A triangle in the magnetic field B = 2.5

The vertices are (0, 0), (6, 3) and (4, 5). Bound the lowest eigenvalue λ₁ of the continuum (−i∇ − A)², with curl A = B and hard walls.

Bounds, including that on |A|, are rounded outwards (lower ones down, upper ones up). Percentages come from the printed bounds.

The flux is 2.5×9/2π = 3.58 quanta. Take A = B(0.3x − 0.6y + 0.8, 0.4x − 0.3y − 0.7).

corner | A/B | squared
(0, 0) | (0.8, −0.7) | 1.13
(6, 3) | (0.8, 0.8) | 1.28
(4, 5) | (−1, −0.6) | 1.36

So |A| ≤ 1.17B, and by the triangle inequality no √λₙ moves faster than 1.17 per unit of B. If the bound so carried for level n exceeds Ritz value n − 1, Lehmann–Goerisch restores tight lower bounds below n. Each step thus spends at least one level. At B = 0, where Lehmann–Goerisch starts the chain from Liu's bound on a higher level, 3.1533 ≤ λ₁ ≤ 3.1534. Each row carries one bound to the next field, checks it against the Ritz value below it, and encloses λ₁ there.

at the old B | new B | carried bound | Ritz | λ₁
λ₂₉ ≥ 51.69 | 0.02 | (√51.69 − 0.0234)² ≥ 51.35 | λ₂₈ ≤ 49.20 | 3.153 to 3.154
λ₂₆ ≥ 47.01 | 0.06 | (√47.01 − 0.0468)² ≥ 46.37 | λ₂₅ ≤ 45.45 | 3.153 to 3.154
λ₂₅ ≥ 45.00 | 0.1 | (√45.00 − 0.0468)² ≥ 44.37 | λ₂₄ ≤ 43.92 | 3.154 to 3.155
λ₂₄ ≥ 43.61 | 0.12 | (√43.61 − 0.0234)² ≥ 43.30 | λ₂₃ ≤ 42.26 | 3.154 to 3.155
λ₂₂ ≥ 40.36 | 0.16 | (√40.36 − 0.0468)² ≥ 39.76 | λ₂₁ ≤ 39.20 | 3.155 to 3.156
λ₂₁ ≥ 38.89 | 0.22 | (√38.89 − 0.0702)² ≥ 38.01 | λ₂₀ ≤ 37.71 | 3.158 to 3.159
λ₂₀ ≥ 37.33 | 0.26 | (√37.33 − 0.0468)² ≥ 36.76 | λ₁₉ ≤ 35.87 | 3.160 to 3.161
λ₁₉ ≥ 35.57 | 0.3 | (√35.57 − 0.0468)² ≥ 35.01 | λ₁₈ ≤ 34.46 | 3.162 to 3.163
λ₁₈ ≥ 34.22 | 0.46 | (√34.22 − 0.1872)² ≥ 32.06 | λ₁₇ ≤ 31.68 | 3.174 to 3.175
λ₁₇ ≥ 31.49 | 0.54 | (√31.49 − 0.0936)² ≥ 30.44 | λ₁₆ ≤ 30.08 | 3.182 to 3.183
λ₁₅ ≥ 29.55 | 0.6 | (√29.55 − 0.0702)² ≥ 28.79 | λ₁₄ ≤ 28.35 | 3.189 to 3.190
λ₁₄ ≥ 28.20 | 0.82 | (√28.20 − 0.2574)² ≥ 25.53 | λ₁₃ ≤ 25.40 | 3.220 to 3.221
λ₁₃ ≥ 25.19 | 0.88 | (√25.19 − 0.0702)² ≥ 24.49 | λ₁₂ ≤ 24.30 | 3.230 to 3.231
λ₁₂ ≥ 24.12 | 1 | (√24.12 − 0.1404)² ≥ 22.76 | λ₁₁ ≤ 22.66 | 3.252 to 3.253
λ₁₁ ≥ 22.48 | 1.18 | (√22.48 − 0.2106)² ≥ 20.52 | λ₁₀ ≤ 20.28 | 3.291 to 3.292
λ₁₀ ≥ 20.23 | 1.3 | (√20.23 − 0.1404)² ≥ 18.98 | λ₉ ≤ 18.78 | 3.320 to 3.321
λ₉ ≥ 18.73 | 1.42 | (√18.73 − 0.1404)² ≥ 17.53 | λ₈ ≤ 17.47 | 3.353 to 3.354
λ₈ ≥ 17.40 | 1.6 | (√17.40 − 0.2106)² ≥ 15.68 | λ₇ ≤ 15.50 | 3.406 to 3.407
λ₇ ≥ 15.47 | 1.82 | (√15.47 − 0.2574)² ≥ 13.51 | λ₆ ≤ 13.46 | 3.479 to 3.480
λ₆ ≥ 13.42 | 2.02 | (√13.42 − 0.234)² ≥ 11.76 | λ₅ ≤ 11.64 | 3.553 to 3.554
λ₅ ≥ 11.62 | 2.22 | (√11.62 − 0.234)² ≥ 10.07 | λ₄ ≤ 10.01 | 3.634 to 3.635
λ₄ ≥ 9.997 | 2.5 | (√9.997 − 0.3276)² ≥ 8.032 | λ₃ ≤ 7.697 | 3.75994 to 3.75995

After 22 steps with 651 quintic functions (9.7 s), 3.75994 ≤ λ₁ ≤ 3.75995, a width of 0.0016% of the magnetic shift, which is about 3.75995 − 3.1533 = 0.60665. Also 5.566 ≤ λ₂ ≤ 5.567 and 7.695 ≤ λ₃ ≤ 7.697. The Landau bound λ₁ ≥ B reaches 66% of λ₁, and the diamagnetic bound, which is the field-free 3.1533, reaches 84%. Uncertified, the field-free state has the position covariance C ≈ [0.297, 0.112; 0.112, 0.236], so its shift B² det C/tr C ≈ 0.675 in the best linear gauge is 1.11 times the true one.